Ising ring of seven spins with a mode that stretches one bond and shortens another

With Pauli matrices X, Y, Z, and no cut-off on the quanta, whose energy is the unit,
H = h + a†a + gV(a + a†), g = 0.5,
h = 0.25(X₁ + X₂ + X₃ + X₄ + X₅ + X₆ + X₇) + 0.25(Z₁Z₂ + Z₁Z₇ + Z₂Z₃ + Z₃Z₄ + Z₄Z₅ + Z₅Z₆ + Z₆Z₇),
V = −Z₂Z₃ + Z₄Z₅.
Enclose the lowest energy E.

Bounds are rounded outwards (lower ones down, upper ones up). Gaps come from the printed numbers.

h has the lowest level −2.191. With |A|² = A†A, dropping |a + gV|² leaves h − 0.25V² ≥ −2.787, where
V² = 2 − 2Z₂Z₃Z₄Z₅.
The bound ignores the commutators
C = [h, V] = 0.5i(Y₂Z₃ + Z₂Y₃ − Y₄Z₅ − Z₄Y₅),
D = [V, C] = −X₂ − X₃ − X₄ − X₅,
C†C = 1 + 0.5(X₂X₃ + X₄X₅) − 0.5(Y₂Z₃Y₄Z₅ + Y₂Z₃Z₄Y₅ + Z₂Y₃Y₄Z₅ + Z₂Y₃Z₄Y₅).

Eigenstates have ⟨[H, Va]⟩ = ⟨(C − V)a − gV²⟩ = 0. Adding cg times this and its adjoint turns the square into |a + g(1 − c)V − gcC|², and leaves h − g²[(1 + c²)V² − c(1 − c)D + c²C†C]. Its lowest level, a lower bound on E for any c, is at least −2.738 at c = 0.1, −2.728 at 0.15, −2.726 at 0.2, −2.734 at 0.25 and −2.750 at 0.3 (near the best of eleven values tried, 80 ms in all). For c = 0.2 the operator is
h − 0.26V² + 0.04D − 0.01C†C = −0.53 + 0.25(X₁ + X₆ + X₇) + 0.21(X₂ + X₃ + X₄ + X₅) + 0.25(Z₁Z₂ + Z₁Z₇ + Z₂Z₃ + Z₃Z₄ + Z₄Z₅ + Z₅Z₆ + Z₆Z₇) − 0.005(X₂X₃ + X₄X₅) + 0.005(Y₂Z₃Y₄Z₅ + Y₂Z₃Z₄Y₅ + Z₂Y₃Y₄Z₅ + Z₂Y₃Z₄Y₅) + 0.52Z₂Z₃Z₄Z₅.

The adiabatic bound works with the coordinate q = (a + a†)/2 instead. The zero-point energy of an oscillator of frequency κ gives a†a ≥ (1 − κ²)q² − (1 − κ)/2, and what is left can be minimized at each q. The lowest level of h + qV is concave in q, so it lies above its chords, and its slope is at most 2 in size. At q = 0, ±0.2, …, ±1.2 it is at least −2.191, −2.271, −2.503, −2.823, −3.181, −3.554, −3.936. With κ = 0.25 the worst piece is −1.644 − 1.91q + 0.9375q² − 0.375, at q ≈ 1.019, so E ≥ −2.992. A finer and wider grid gives −2.992 at κ = 0.25, and a coherent state at q = 0.95 gives E ≤ −2.556.

Ritz gives −2.431 with 1 quantum, −2.552 with 2, −2.6227 with 4 and −2.6285116 with 8. From below, E ≥ x if every 128×128 pivot Fₙ = h + n − x − (n + 1)g²VFₙ₊₁⁻¹V is positive, where a completed square shows Fₙ ≥ n/2 for large n. With that and Ritz at 17 quanta, E is in [−2.6285150, −2.6285149] (0.4 s). Relative to the shift from h's level (≈ 0.438) the gaps are 36% (square), 22% (commutator) and 83% (adiabatic).

uncertified means | h | V² | D | C†C
lowest level at c = 0 | −2.02 | 3.06 | 2.69 | 0.96
at c = 0.2 | −1.96 | 3.27 | 2.33 | 0.82
Ritz state, with ⟨a†a⟩ ≈ 0.66 | −1.82 | 3.37 | 1.70 | 1.30

As g varies, with the lower bounds on the left:
g | square | commutator (c) | adiabatic (κ) | E | coherent state
0.125 | −2.217 | −2.211 (0.25) | −2.226 (0.93) | [−2.205, −2.204] | −2.190
0.25 | −2.303 | −2.280 (0.25) | −2.341 (0.7) | [−2.253, −2.252] | −2.190
0.375 | −2.480 | −2.433 (0.2) | −2.587 (0.4) | [−2.367, −2.366] | −2.217
0.5 | −2.787 | −2.726 (0.2) | −2.992 (0.25) | [−2.629, −2.628] | −2.556
0.75 | −3.868 | −3.823 (0.1) | −4.216 (0.1) | [−3.751, −3.750] | −3.742
1 | −5.542 | −5.516 (0.05) | −5.956 (0.05) | [−5.472, −5.471] | −5.470